An electron in a fourfold-symmetric island with 9 facets

In nm, the crystal is cut out by z ≥ 0, x + y + z ≤ 10 and x + 2z ≤ 10, with their images under x → −x, y → −y and x ↔ y. Bound the lowest eigenvalue λ of the continuum −∇² with hard walls, and the confinement energy 38.1λ/m meV for an effective mass of m = 0.1 electron masses.

Bounds are rounded outwards (lower ones down, upper ones up). Gaps, percentages and energies in meV come from the printed bounds.

facet | copies | corners | area | distance from (0, 0, 5/2) | copies×area/distance
z = 0 | 1 | (0, −10, 0), (10, 0, 0), (0, 10, 0), (−10, 0, 0) | 200 | 5/2 | 80
x + y + z = 10 | 4 | (10, 0, 0), (0, 10, 0), (10/3, 10/3, 10/3) | 50√3/3 | 5√3/2 | 80/3
x + 2z = 10 | 4 | (10/3, −10/3, 10/3), (10, 0, 0), (10/3, 10/3, 10/3), (0, 0, 5) | 50√5/3 | √5 | 200/3

The volume is 500/3 + 500/3 + 1000/9 = 4000/9, and a ball of that volume has a lower level (Faber–Krahn), so λ ≥ 0.4403. A trial state that is constant on scaled copies of the surface gives λ ≤ π²Σ(area/distance)/(3×volume) ≈ π²×173.33/(3×444.44), at most 1.284.

The section at height z has the area S = 200 − 40z − 2z² for 0 ≤ z ≤ 10/3 and 400 − 160z + 16z² for 10/3 ≤ z ≤ 5. By Faber–Krahn in the plane it costs at least V = (2.4048255…)²π/S, so the lowest level of −f″ + Vf is a lower bound. With each slab's least V, integrate −f″ + Vf = 0.66f downwards from f(5) = 0:

down to z | largest S | V ≥ | −f′/f
4.75 | 1.000 | 18.1 | 5.36
4.5 | 4.000 | 4.54 | 2.79
4.25 | 9.000 | 2.01 | 1.86
4 | 16.00 | 1.13 | 1.35
3.75 | 25.00 | 0.726 | 1.02
3.5 | 36.00 | 0.504 | 0.783
3.25 | 48.88 | 0.371 | 0.594
3 | 62.00 | 0.293 | 0.436
2.75 | 74.88 | 0.242 | 0.298
2.5 | 87.50 | 0.207 | 0.171
2.25 | 99.88 | 0.181 | 0.048
2 | 112.0 | 0.162 | −0.077
1.75 | 123.9 | 0.146 | −0.211
1.5 | 135.5 | 0.134 | −0.364
1.25 | 146.9 | 0.123 | −0.550
1 | 158.0 | 0.114 | −0.799
0.75 | 168.9 | 0.107 | −1.18
0.5 | 179.5 | 0.101 | −1.88
0.25 | 189.9 | 0.0956 | −3.85
0 | 200.0 | 0.0908 | −150

With no node, λ ≥ 0.66. Among states even under x → −x and y → −y, Liu's Crouzeix–Raviart bound (10248 faces) puts the first two levels above 0.747 and 1.31. Given the second, Lehmann–Goerisch turns each Ritz upper bound into a lower one, here with polynomials on 70 tetrahedra:

degree | functions | lower | upper | gap/upper | time
2 | 102 | 0.808 | 0.883 | 8.5% | 10 ms
3 | 334 | 0.8519 | 0.8564 | 0.53% | 30 ms
4 | 780 | 0.85447 | 0.85504 | 0.067% | 80 ms
6 | 2594 | 0.854816 | 0.854897 | 0.0095% | 0.4 s

With 0.854816 ≤ λ ≤ 0.854897, the energy is 325.684 to 325.716 meV, of which Faber–Krahn proves 52% and the slices 77%. The lowest level that is odd under x → −x lies in [1.2528, 1.2544], by the same method, so it is 151.60 to 152.25 meV higher.